Casimir bounds for Fe₈Mn as a ring of 9

Sites 1…8 are Fe³⁺ (s = 5/2); site 9 is Mn²⁺ (s = 5/2). H = Σ J Sᵢ·Sⱼ over 9 bonds (model values, cm⁻¹):
J = 20 on 1–2, 2–3, 3–4, 4–5, 5–6, 6–7, 7–8
J = 10 on 1–9, 8–9
Bound E₀, the lowest of its 1.0×10⁷ energies, by splitting H into solvable pieces.

Bounds are rounded outwards (lower ones down, upper ones up). Gaps, the slack and its shares come from the printed numbers.

If H is a sum of pieces, E₀ is at least the sum of their lowest eigenvalues. S(A) sums the spins on the sites A, so S(A)² = Σ s(s+1) + 2Σ Sᵢ·Sⱼ. Two such spins of sizes a and b, coupled to c (written a ⊗ b → c), have S(A)·S(B) = [c(c+1) − a(a+1) − b(b+1)]/2. Images are under (1 8)(2 7)(3 6)(4 5).

Minimizing each bond, E₀ ≥ −7×20×(5/2)×(5/2 + 1) − 2×10×(5/2)×(5/2 + 1) = −1400. That would need S₁·S(2,9) = −2×8.75 = −17.5, below its minimum −15.

A star is a site with some of its neighbours. A linear program shares the couplings among stars:
  10 S₁·S(2,9) ≥ −10×(5/2)×(5 + 1) = −150; likewise S₈·S(7,9)
  10 S₂·S(1,3) ≥ −10×(5/2)×(5 + 1) = −150; likewise S₇·S(6,8)
  10 S₃·S(2,4) ≥ −10×(5/2)×(5 + 1) = −150; likewise S₆·S(5,7)
  10 S₄·S(3,5) ≥ −10×(5/2)×(5 + 1) = −150; likewise S₅·S(4,6)
Pairs in several pieces get their full J: 2×10 = 20 on 1–2, 2–3, 3–4, 4–5 (and pairs equivalent by symmetry). So E₀ ≥ −2×150 − 2×150 − 2×150 − 2×150 = −1200.

S(A)², S(B)² and S(A)·S(B) commute, so mixed pieces are solvable too, bonded or not:
  8 S₁·S(2,9) + 2 S(2,9)² is least at 5/2 ⊗ 5 → 5/2: 8×(−15) + 2×30 = −60 [2 images]
  10 S₂·S(1,3) + 2.5 S(1,3)² is least at 5/2 ⊗ 5 → 5/2: 10×(−15) + 2.5×30 = −75 [2 images]
  −4 S₂·S(4,9) + 1.25 S(4,9)² is least at 5/2 ⊗ 4 → 13/2: −4×10 + 1.25×20 = −15 [2 images]
  −5 S₃·S(1,5) + 1.25 S(1,5)² is least at 5/2 ⊗ 5 → 15/2: −5×12.5 + 1.25×30 = −25 [2 images]
  10 S₃·S(2,4) + 2 S(2,4)² is least at 5/2 ⊗ 5 → 5/2: 10×(−15) + 2×30 = −90 [2 images]
  10 S₄·S(3,5) + 2.5 S(3,5)² is least at 5/2 ⊗ 5 → 5/2: 10×(−15) + 2.5×30 = −75 [2 images]
  −2.5 S₄·S(8,9) + S(8,9)² is least at 5/2 ⊗ 3 → 11/2: −2.5×7.5 + 12 = −6.75 [2 images]
  2 S₁·S₂ ≥ −2×(5/2)×(5/2 + 1) = −17.5; likewise S₇·S₈
Pairs in several pieces get their full J: 10 + 8 + 2 = 20 on 1–2; 5 − 5 = 0 on 1–3, 3–5; 2.5 − 2.5 = 0 on 1–5, 4–9; 8 + 2 = 10 on 1–9; 2×10 = 20 on 2–3, 3–4, 4–5; 4 − 4 = 0 on 2–4, 2–9 (and pairs equivalent by symmetry). Subtract the squares' s(s+1) terms, 50×8.75 = 437.5. So E₀ ≥ −2×60 − 2×75 − 2×15 − 2×25 − 2×90 − 2×75 − 2×6.75 − 2×17.5 − 437.5 = −1166.

Any state's mean energy bounds E₀ from above. A collinear state with 2, 4, 6, 8 down frustrates 1–9 and gives −7×125 − 62.5 + 62.5 = −875. In a coupled state Sᵢ acts as gᵢS(A) (projection theorem), with g = 1 at first. Joining A to B adds the energy K times the product S(A)·S(B), where K = Σ J gᵢgⱼ over the bonds between them:
  Align S(1,3) to 5: g = 1/2.
  Align S(7,9) to 5: g = 1/2.
  S(1,3) with S₂, 5 ⊗ 5/2 → 5/2: product (8.75 − 30 − 8.75)/2 = −15, K = 2×20×(1/2) = 20, energy −300; g scales by (30 − 15)/8.75 = 12/7 and −5/7.
  S(1,2,3) with S₅, 5/2 ⊗ 5/2 → 5: product (30 − 8.75 − 8.75)/2 = 6.25, K = 0, energy 0; g scales by 1/2 and 1/2.
  S(7,9) with S₈, 5 ⊗ 5/2 → 5/2: product (8.75 − 30 − 8.75)/2 = −15, K = 20×(1/2) + 10×(1/2) = 15, energy −225; g scales by (30 − 15)/8.75 = 12/7 and −5/7.
  S(1,2,3,5) with S₄, 5 ⊗ 5/2 → 5/2: product (8.75 − 30 − 8.75)/2 = −15, K = 20×(3/7) + 20×(1/2) = 130/7, energy −1950/7; g scales by (30 − 15)/8.75 = 12/7 and −5/7.
  S(1…5) with S(7,8,9), 5/2 ⊗ 5/2 → 5: product (30 − 8.75 − 8.75)/2 = 6.25, K = 10×(36/49)×(6/7) = 2160/343, energy 13500/343; g scales by 1/2 and 1/2.
  S(1…5,7,8,9) with S₆, 5 ⊗ 5/2 → 5/2: product (8.75 − 30 − 8.75)/2 = −15, K = 2×20×(3/7) = 120/7, energy −1800/7.
So E₀ ≤ −300 − 225 − 1950/7 + 13500/343 − 1800/7 < −1021.3, with S = 5/2.

method | certified E₀ | relative gap to −1114.9
9 bonds | ≥ −1400.0 | 26%
+ 9 stars | ≥ −1200.0 | 7.6%
16 pieces as above | ≥ −1166.0 | 4.6%
best mixed pieces found (1 s) | ≥ −1159.9 | 4.0%
SDP, ⟨O†O⟩ ≥ 0 for O linear in the spins (20 moments, <0.1 s) | ≥ −1322.7 | 19%
SDP, O quadratic (366 moments, 0.6 s) | ≥ −1123.3 | 0.75%
collinear | ≤ −875.0 | 22%
coupled | ≤ −1021.3 | 8.4%
matrix-product state (80 multiplets kept, S = 1/2, 6 s) | ≤ −1114.9 | 0

Uncertified ⟨Sᵢ·Sⱼ⟩, averaged over images, in the matrix-product state (coupled state in brackets): −7.35 (−7.50) on 1–2, −6.13 (−1.78) on 1–9, −6.85 (−6.96) on 2–3, −7.19 (−6.43) on 3–4, −6.86 (−7.50) on 4–5. The last split's slack, −1114.9 + 1166 = 51.1, divides among its pieces by how far their means in that state (from unrounded correlations) exceed their minima:
piece | mean | minimum | share with images
−2.5 S₄·S(8,9) + S(8,9)² | −2.3 | −6.75 | 17%
10 S₃·S(2,4) + 2 S(2,4)² | −86.0 | −90 | 16%
−4 S₂·S(4,9) + 1.25 S(4,9)² | −11.1 | −15 | 15%
8 S₁·S(2,9) + 2 S(2,9)² | −56.8 | −60 | 13%
−5 S₃·S(1,5) + 1.25 S(1,5)² | −21.9 | −25 | 12%
2 S₁·S₂ | −14.7 | −17.5 | 11%
10 S₄·S(3,5) + 2.5 S(3,5)² | −72.6 | −75 | 9%
10 S₂·S(1,3) + 2.5 S(1,3)² | −73.4 | −75 | 6%
Rounding makes the shares total 99%.